Order of two Bloch levels at X in a face-centred cubic lattice with space group Fm3̄m

A particle in the infinite continuum has H = −∇² + V, with

V = 2 C₁ − 5 C₂
C₁ = cos(2x + 2y) + cos(2x − 2y) + cyclic
C₂ = cos 3x cos y cos z + cyclic

Lengths are in units of a/2π and energies of (2πħ/a)²/2m, for a cube of side a. Reciprocal vectors G = (h, j, l) have integer entries that are all even or all odd, and |G|² = h² + j² + l².

At Bloch vector k = (1, 0, 0), sector A is even under (x, y, z) → (x, y, −z) and (x, z, y), and odd under (−x, y, z). Sector B is even under (−x, y, z), (x, −y, z) and (x, −z, −y). Bound their lowest levels, E_A and E_B, and Δ = E_B − E_A. “+ cyclic” adds the two images, under x → y → z → x, of all the terms before it in its sum.

Bounds and percentage ranges are rounded outwards (lower limits down, upper ones up), and each term in a sum's upper bound is rounded up. Percentages, and bounds on Δ for this V, come from the printed numbers.

Term by term V ≥ −(2×6 + 5×3) = −27, and subdividing the cell proves V ≥ v = −6.8.

Sector A has symmetrized waves of kinetic energy 1, 5, 6, …, of which seven are needed.

function | kinetic energy t | mean square
f₁ = sin x | 1 | 1/2
f₂ = sin x cos 2y + sin x cos 2z | 5 | 1/2
f₃ = sin 2x cos y cos z | 6 | 1/8
f₄ = sin x cos 2y cos 2z | 9 | 1/8
f₅ = sin 3x cos 2y + sin 3x cos 2z | 13 | 1/2
f₆ = sin 2x cos 3y cos z + sin 2x cos y cos 3z | 14 | 1/4
f₇ = sin 4x cos y cos z | 18 | 1/8

C₁f₁ = −f₂ + 2 f₄ + f₅
C₂f₁ = −(1/2) f₃ + (1/2) f₆ + (1/2) f₇
Vf₁ = −2 f₂ + 2.5 f₃ + 4 f₄ + 2 f₅ − 2.5 f₆ − 2.5 f₇

So f₁ has energy θ = 1, and squared couplings (after normalization) w₂ = 2² = 4, w₃ = 2.5²/4 = 1.5625, w₄ = 4²/4 = 4, w₅ = 2² = 4, w₆ = 2.5²/2 = 3.125 and w₇ = 2.5²/4 = 1.5625. W = V − v is nonnegative with mean 6.8 in f₁, so Cauchy–Schwarz gives W ≥ |Wf₁⟩⟨Wf₁|/⟨f₁, Wf₁⟩ (Aronszajn). This rank-one term lifts the lowest level of −∇² + v from −5.8 to at least E, for any E between that and the next level, −1.8, at which Σ w/(t + v − E) ≤ 6.8²/(E + 5.8) − 6.8. At E = −2.6 the left side is 4/0.8 + 1.5625/1.8 + 4/4.8 + 4/8.8 + 3.125/9.8 + 1.5625/13.8 ≤ 5.000 + 0.869 + 0.834 + 0.455 + 0.319 + 0.114 = 7.591 and the right is at least 7.65, so E_A ≥ −2.6. V averages 2 in f₂, so f₁ + u f₂ has energy (1 − 4 u + 7 u²)/(1 + u²), and u = 0.3 gives E_A ≤ 0.40.

Sector B starts at t = 1, 2, 5, …, of which eight are needed.

function | t | mean square
g₁ = cos x | 1 | 1/2
g₂ = cos x cos 2y + cos x cos 2z | 5 | 1/2
g₃ = cos 2x cos y cos z | 6 | 1/8
g₄ = cos x cos 2y cos 2z | 9 | 1/8
g₅ = cos 3y cos z + cos y cos 3z | 10 | 1/2
g₆ = cos 3x cos 2y + cos 3x cos 2z | 13 | 1/2
g₇ = cos 2x cos 3y cos z + cos 2x cos y cos 3z | 14 | 1/4
g₈ = cos 4x cos y cos z | 18 | 1/8

C₁g₁ = g₂ + 2 g₄ + g₆
C₂g₁ = (1/2) g₃ + (1/2) g₅ + (1/2) g₇ + (1/2) g₈
Vg₁ = 2 g₂ − 2.5 g₃ + 4 g₄ − 2.5 g₅ + 2 g₆ − 2.5 g₇ − 2.5 g₈

Here θ = 1, and w₂ = 2² = 4, w₃ = 2.5²/4 = 1.5625, w₄ = 4²/4 = 4, w₅ = 2.5² = 6.25, w₆ = 2² = 4, w₇ = 2.5²/2 = 3.125 and w₈ = 2.5²/4 = 1.5625. Now W has mean 6.8, and E = −4.81 lies between −5.8 and −4.8. The sum is 4/3.01 + 1.5625/4.01 + 4/7.01 + 6.25/8.01 + 4/11.01 + 3.125/12.01 + 1.5625/16.01 ≤ 1.329 + 0.390 + 0.571 + 0.781 + 0.364 + 0.261 + 0.098 = 3.794, against 6.8²/0.99 − 6.8 ≥ 39.907, so E_B ≥ −4.81. V averages 2 in g₂, so g₁ + u g₂ has energy (1 + 4 u + 7 u²)/(1 + u²), and u = −0.3 gives E_B ≤ 0.40.

So far −5.21 ≤ Δ ≤ 3, which leaves the order open. Now let P project on a sector's n functions of least kinetic energy, listed above or not. Ritz's upper bound ignores the rest. Schur's lower bound keeps the couplings to them, but lowers V to −6.8 among them. Aronszajn's lowers W = V + 6.8 ≥ 0 to WP(PWP)⁻¹PW, and also bounds the second level, which Temple's inequality needs.

sector | n | Ritz (upper) | Schur | Aronszajn | Temple | (upper − best lower)/splitting | time
A | 1 | 1.00 | −3.49 | −2.60 | no bound | 1508% | 4 ms
A | 3 | 0.19 | −1.92 | −1.32 | −10.91 | 632% | 5 ms
A | 7 | −0.50 | −0.83 | −0.77 | −1.29 | 113% | 6 ms
A | 17 | −0.670 | −0.700 | −0.696 | −0.833 | 11% | 5 ms
A | 39 | −0.69115 | −0.69142 | −0.69140 | −0.69424 | 0.10% | 9 ms
A | 88 | −0.69137192 | −0.69137264 | −0.69137265 | −0.69138681 | 0.00030% | 22 ms
B | 1 | 1.00 | −4.81 | −4.81 | no bound | 2433% | 4 ms
B | 3 | 0.29 | −4.49 | −2.16 | no bound | 1026% | 6 ms
B | 7 | −0.50 | −1.31 | −1.15 | −5.63 | 272% | 6 ms
B | 17 | −0.863 | −0.966 | −0.949 | −1.965 | 36% | 7 ms
B | 38 | −0.9282 | −0.9307 | −0.9305 | −0.9833 | 0.96% | 9 ms
B | 85 | −0.9301382 | −0.9301466 | −0.9301463 | −0.9305090 | 0.0034% | 21 ms
B | 188 | −0.93014559 | −0.93014560 | −0.93014577 | −0.93014574 | 4.2×10⁻⁶% | 80 ms

Hence −0.23877368 ≤ Δ ≤ −0.23877295, and B is lower. Among all the levels at this k (uncertified), E_A is band 2 and E_B is band 1.

First-order perturbation theory gives Δ = 0, missing the splitting. Second order gives 1 − 4/4 − 1.5625/5 − 4/8 − 4/12 − 3.125/13 − 1.5625/17 ≈ −1.47813 for A, which is provably too low, by 329% to 330% of |Δ|. For B it gives 1 − 4/4 − 1.5625/5 − 4/8 − 6.25/9 − 4/12 − 3.125/13 − 1.5625/17 ≈ −2.17257, which is provably too low, by about 520% of |Δ|.

By Hellmann–Feynman, ⟨C⟩ is a level's slope in that term's amplitude. Every term has mean 0 in f₁ and g₁. The means in the converged states are uncertified, and the last column is proved.

term | mean in state A | in state B | Δ without the term
C₁ | −0.81 | −0.79 | [−2.13, −2.12]
C₂ | 0.24 | 0.30 | [−0.000001, 0.000001]